Sharing out the kinetic energy in H₆⁵⁺ as a piece of the body-centred cubic lattice

Nuclei 1–6, each of charge 1, are fixed at (0,1,0), (0,1,2), (1,0,1), (2,1,0), (2,3,0) and (3,2,1), in units of 1.2/√3. An electron in ℝ³, at distances r₁, …, r₆ from them, has H = −½Δ − 1/r₁ − … − 1/r₆ in atomic units. How well do fragments of fewer than 6 nuclei bound its ground energy E from below?

Bounds are rounded outwards (lower ones down, upper ones up). Gaps, and the percentages of them closed, come from the printed bounds.

The point group is C₁, and no two sites are equivalent. The distances are
site | to 1 | to 2 | to 3 | to 4 | to 5 | to 6
1 | 0 | 1.39 | 1.2 | 1.39 | 1.96 | 2.30
2 | 1.39 | 0 | 1.2 | 1.96 | 2.4 | 2.30
3 | 1.2 | 1.2 | 0 | 1.2 | 2.30 | 1.96
4 | 1.39 | 1.96 | 1.2 | 0 | 1.39 | 1.2
5 | 1.96 | 2.4 | 2.30 | 1.39 | 0 | 1.2
6 | 2.30 | 2.30 | 1.96 | 1.2 | 1.2 | 0

If H is an average of Hamiltonians with charges on fewer sites, E is at least the average of their ground energies, since H's ground state is a trial state for each of these fragments. Single atoms do best with charge 6 each and the weights 1/6, 1/6, 1/6, 1/6, 1/6 and 1/6, which gives E ≥ −18. For more sites, a search with linear programs picks weights, and charges in steps of 0.5. Beyond pairs it skips some sets of sites, favouring the most spread out. Pairs are certified in spheroidal coordinates, larger fragments by Birman–Schwinger.

With nearest-neighbour pairs:
−½Δ − 4/r₁ − 2/r₃ (sites 1.2 apart) ≥ −9.691, weight 1/4
−½Δ − 4/r₂ − 2/r₃ (sites 1.2 apart) ≥ −9.691, weight 1/4
−½Δ − 4/r₄ − 2/r₆ (sites 1.2 apart) ≥ −9.691, weight 1/4
−½Δ − 4/r₅ − 2/r₆ (sites 1.2 apart) ≥ −9.691, weight 1/4
The charges add up: (1/4)(4) = 1 on {1}; (1/4)(4) = 1 on {2}; (1/4)(2) + (1/4)(2) = 1 on {3}; (1/4)(4) = 1 on {4}; (1/4)(4) = 1 on {5}; (1/4)(2) + (1/4)(2) = 1 on {6}. So E ≥ −(1/4)(9.691) − (1/4)(9.691) − (1/4)(9.691) − (1/4)(9.691) ≥ −9.691.

With all pairs:
−½Δ − 3/r₁ − 3/r₆ (sites 2.30 apart) ≥ −5.861, weight 1/3
−½Δ − 3/r₂ − 3/r₄ (sites 1.96 apart) ≥ −6.149, weight 1/3
−½Δ − 3/r₃ − 3/r₅ (sites 2.30 apart) ≥ −5.861, weight 1/3
The charges add up: (1/3)(3) = 1 on {1}; (1/3)(3) = 1 on {2}; (1/3)(3) = 1 on {3}; (1/3)(3) = 1 on {4}; (1/3)(3) = 1 on {5}; (1/3)(3) = 1 on {6}. So E ≥ −(1/3)(5.861) − (1/3)(6.149) − (1/3)(5.861) ≥ −5.957.

With triples:
−½Δ − 2/r₁ − 2/r₃ − 2.5/r₅ (sites 1.2, 1.96, 2.30 apart) ≥ −5.363, weight 1/10
−½Δ − 2/r₁ − 2/r₃ − 2.5/r₆ (sites 1.2, 2.30, 1.96 apart) ≥ −5.363, weight 2/5
−½Δ − 2/r₂ − 2/r₄ − 1.5/r₅ (sites 1.96, 2.4, 1.39 apart) ≥ −4.264, weight 1/2
The charges add up: (1/10)(2) + (2/5)(2) = 1 on {1}; (1/2)(2) = 1 on {2}; (1/10)(2) + (2/5)(2) = 1 on {3}; (1/2)(2) = 1 on {4}; (1/10)(2.5) + (1/2)(1.5) = 1 on {5}; (2/5)(2.5) = 1 on {6}. So E ≥ −(1/10)(5.363) − (2/5)(5.363) − (1/2)(4.264) ≥ −4.814.

With quadruples:
−½Δ − 1.5/r₁ − 1.5/r₂ − 1.5/r₄ − 1.5/r₆ (sites 1.39, 1.39, 2.30, 1.96, 2.30, 1.2 apart) ≥ −4.481, weight 1/3
−½Δ − 1.5/r₁ − 1.5/r₃ − 1.5/r₅ − 1.5/r₆ (sites 1.2, 1.96, 2.30, 2.30, 1.96, 1.2 apart) ≥ −4.295, weight 1/3
−½Δ − 1.5/r₂ − 1.5/r₃ − 1.5/r₄ − 1.5/r₅ (sites 1.2, 1.96, 2.4, 1.2, 2.30, 1.39 apart) ≥ −4.588, weight 1/3
The charges add up: (1/3)(1.5) + (1/3)(1.5) = 1 on {1}; (1/3)(1.5) + (1/3)(1.5) = 1 on {2}; (1/3)(1.5) + (1/3)(1.5) = 1 on {3}; (1/3)(1.5) + (1/3)(1.5) = 1 on {4}; (1/3)(1.5) + (1/3)(1.5) = 1 on {5}; (1/3)(1.5) + (1/3)(1.5) = 1 on {6}. So E ≥ −(1/3)(4.481) − (1/3)(4.295) − (1/3)(4.588) ≥ −4.455.

All 6 nuclei together, with 8 Sturmian shells each, give −4.245 ≤ E ≤ −4.233 in 3.3 s. Gaps are measured from −4.233.
fragments | site sets tried | lower | gap/(−E) | previous gap closed | added time
atoms | 6 | −18 | 325% | – | –
nearest-neighbour pairs | 5 | −9.691 | 129% | 60% | 0.3 s
all pairs | 15 | −5.957 | 41% | 68% | 0.4 s
triples | 9 | −4.814 | 14% | 66% | 12 s
quadruples | 7 | −4.455 | 5.2% | 62% | 22 s

By weight, the chosen pairs are 2.19 apart, against 1.69 over all 15 pairs. Searching again without one pair takes −5.957 to −6.255 for {2,4}, −6.149 for {1,6} and −6.149 for {3,5}. The pair bound lets each fragment choose its own state, with these uncertified moments:
state | ⟨−½Δ⟩ | ⟨1/r⟩ at 1 | ⟨1/r⟩ at 2 | ⟨1/r⟩ at 3 | ⟨1/r⟩ at 4 | ⟨1/r⟩ at 5 | ⟨1/r⟩ at 6
{1,6}, charges 3, 3 | 4.26 | 1.69 | – | – | – | – | 1.69
{2,4}, charges 3, 3 | 4.11 | – | 1.71 | – | 1.71 | – | –
{3,5}, charges 3, 3 | 4.26 | – | – | 1.69 | – | 1.69 | –
all 6 | 1.1 | 0.928 | 0.745 | 1.04 | 1.15 | 0.706 | 0.759
On average they pay 4.21 of kinetic energy for 10.2 of attraction, where the real state pays 1.1 for 5.3.

The nuclei repel by at least 9.584, so the −9.691 from nearest-neighbour pairs, unlike the atoms' bound, puts this geometry above −0.5, the energy of hydrogen and 5 distant bare nuclei.